Weighted cluster bounds for the spinless model with two repulsions on the chain at n = 1/2

Spinless fermions move on an infinite one-dimensional lattice. The bonds are of two types:
  α: j–(j+1), with t = 1, V = 6
  β (farther pairs): j–(j+2), with t = 0, V = 4.5
Each site has four bonds.

  H = Σ_bonds [−t T_ij + V q_i q_j],

with T_ij = c†_i c_j + h.c. and q_i = n_i − ½. There are n = 1/2 fermions per site, and e is the ground-state energy per site. How well do clusters of 2 to 14 sites bound e from below?

Bounds are rounded outwards (lower ones down, upper ones up). Unless stated otherwise, gaps and percentages come from the printed numbers.

Single bonds. First write H as a sum of two-site operators h.
  α, 1 per cell: h = −T_12 + 6 q_1 q_2. With N = 0 to 2 fermions the lowest levels are 1.5, −2.5 and 1.5.
  β, 1 per cell: h = 4.5 q_1 q_2. The levels are 1.125, −1.125 and 1.125.
The minima add, so e ≥ −2.5 − 1.125 = −3.6250.

Upper bounds come from trial states. Uncorrelated sites, filled at random, have energy 0. A Hartree–Fock state in a quadrupled cell (densities that differ by up to 0.61 on equivalent sites) gives e ≤ −1.31748. Matrix-product states of bond dimension 16 and 40 give e ≤ −1.36290 and −1.36293. A gap is the distance from a lower bound to −1.36293, relative to the energy 1.36293 gained over the uncorrelated sites.

Anderson's clusters. Averaging a ground state over the lattice's symmetries keeps its energy and gives equivalent terms equal means. So if a cluster operator h has the same total coefficient, for each type of term, as one cell of H, then e = ⟨h⟩, which is at least the lowest level λ of h over all sectors of particle number. Particle–hole symmetry makes a chemical potential unnecessary. A cluster's means refer to the lowest state of h, or to a mixture if there are several. The table gives the lower bound on e when each total is shared equally, and when the shares are optimized.
row | sites | shape | bonds | largest sector | equal weights | optimized | gap | seconds
(a) | 0 1 2 | triangle | 2α 1β | 3 | −1.55040 | −1.55040 | 14% | <0.1
(b) | 0 1 2 3 | two triangles | 3α 2β | 6 | −1.92785 | −1.55040 | 14% | <0.1
(c) | 0 1 2 3 4 | three triangles | 4α 3β | 10 | −1.51934 | −1.43759 | 5.5% | <0.1
(d) | 0 1 2 3 4 5 | four triangles | 5α 4β | 20 | −1.68541 | −1.41835 | 4.1% | 0.1
(e) | 0 1 2 3 4 5 6 | five triangles | 6α 5β | 35 | −1.49663 | −1.40148 | 2.8% | 0.1
(f) | 0 1 2 3 4 5 6 7 | six triangles | 7α 6β | 70 | −1.58744 | −1.39783 | 2.6% | 0.2
(g) | 0 1 2 3 4 5 6 7 8 | seven triangles | 8α 7β | 126 | −1.47637 | −1.38663 | 1.7% | 0.3
(h) | 0 1 2 3 4 5 6 7 8 9 | eight triangles | 9α 8β | 252 | −1.53469 | −1.38256 | 1.4% | 0.5
(i) | 0 1 2 3 4 5 6 7 8 9 10 11 | ten triangles | 11α 10β | 924 | −1.50184 | −1.37679 | 1.0% | 1
(j) | 0 1 2 3 4 5 6 7 8 9 10 11 12 13 | twelve triangles | 13α 12β | 3432 | −1.47947 | −1.37245 | 0.70% | 6
With equal weights (b), (d), (f), (h), (i) and (j) each lose to some smaller cluster. Optimized, (c) with 5 sites beats every equal-weight row.

Number the sites as listed, from 1. Row (b) has bonds α 12 23 34, β 13 24. Its optimized weights round to
  h = −0.11(T_12 + T_34)/2 − 0.89 T_23 + 3.66(q_1 q_2 + q_3 q_4)/2 + 2.34 q_2 q_3 + 4.5(q_1 q_3 + q_2 q_4)/2.
With 0, 1, 2, … fermions the lowest levels are about 2.62, −1.48, −1.550, −1.48, 2.62. The proved minimum gives e ≥ −1.55041. A separate certificate, not shown, has less rounded coefficients, and its own minimum over all particle numbers gives −1.55040.

Row (c) has bonds α 12 23 34 45, β 13 24 35. Its optimized weights round to
  h = −0.9(T_12 + T_45)/2 − 0.1(T_23 + T_34)/2 − 0.7(q_1 q_2 + q_4 q_5)/2 + 6.7(q_2 q_3 + q_3 q_4)/2 + 0.43(q_1 q_3 + q_3 q_5)/2 + 4.07 q_2 q_4.
The levels are about 2.62, −1.02, −1.438, −1.438, −1.02, 2.62. The proved minimum gives e ≥ −1.43759.

Row (d) has bonds α 12 23 34 45 56, β 13 24 35 46. Its optimized weights round to
  h = −0.34(T_12 + T_56)/2 − 0.42(T_23 + T_45)/2 − 0.24 T_34 + 0.36(q_1 q_2 + q_5 q_6)/2 + 3.21(q_2 q_3 + q_4 q_5)/2 + 2.43 q_3 q_4 + 1.43(q_1 q_3 + q_4 q_6)/2 + 3.07(q_2 q_4 + q_3 q_5)/2.
The levels are about 2.62, −0.78, −1.415, −1.419, −1.415, −0.78, 2.62. The proved minimum gives e ≥ −1.41909. A separate certificate with less rounded coefficients gives −1.41835.

Row (g) has bonds α 12 23 34 45 56 67 78 89, β 13 24 35 46 57 68 79. In its certificate, h is the sum over rows of the coefficient times the average of the operators.
operators | equal share | mean at equal shares (uncertified) | optimized coefficient, rounded
T_ij on α bonds, total −1:
  T_12, T_89 | 1/4 | 0.82 | −0.09
  T_23, T_78 | 1/4 | 0.30 | −0.13
  T_34, T_67 | 1/4 | 0.62 | −0.32
  T_45, T_56 | 1/4 | 0.45 | −0.46
q_i q_j on α bonds, total 6:
  q_1 q_2, q_8 q_9 | 1/4 | −0.21 | 0.39
  q_2 q_3, q_7 q_8 | 1/4 | 0.03 | 1.47
  q_3 q_4, q_6 q_7 | 1/4 | −0.14 | 2.01
  q_4 q_5, q_5 q_6 | 1/4 | −0.06 | 2.13
q_i q_j on β bonds, total 4.5:
  q_1 q_3, q_7 q_9 | 2/7 | −0.06 | 0.7
  q_2 q_4, q_6 q_8 | 2/7 | −0.11 | 1.39
  q_3 q_5, q_5 q_7 | 2/7 | −0.05 | 1.54
  q_4 q_6 | 1/7 | −0.11 | 0.87
The levels are about 2.62, 0.46, −0.87, −1.31, −1.387, −1.387, −1.31, −0.87, 0.46, 2.62. The proved minimum gives e ≥ −1.38666. A separate certificate with less rounded coefficients gives −1.38663. Equal weights let ⟨T_12⟩ exceed ⟨T_23⟩ by 0.52, and the optimum brings both to about 0.54.

Reweighting (g) gains 0.08974, or 79% of its gap at equal weights. By the unrounded bounds of separate runs, reweighting only q_i q_j gives 88% of that gain and only T_ij gives 61%.

The gap 0.02370 of (g) splits among the terms of H by the difference of their uncertified means:
term | coefficient per site | mean in the bound | in the best trial state | part of the gap
T_ij on α bonds | −1 | 0.54364 | 0.52624 | 0.017
q_i q_j on α bonds | 6 | −0.08251 | −0.08391 | −0.008
q_i q_j on β bonds | 4.5 | −0.07732 | −0.07405 | 0.015

Result: −1.37245 ≤ e ≤ −1.36293, a gap of 0.70%. The lower bound comes from row (j), by a separate certificate that is not shown. The best mean-field energy found, −1.31748, is too high by 0.04545 to 0.05497.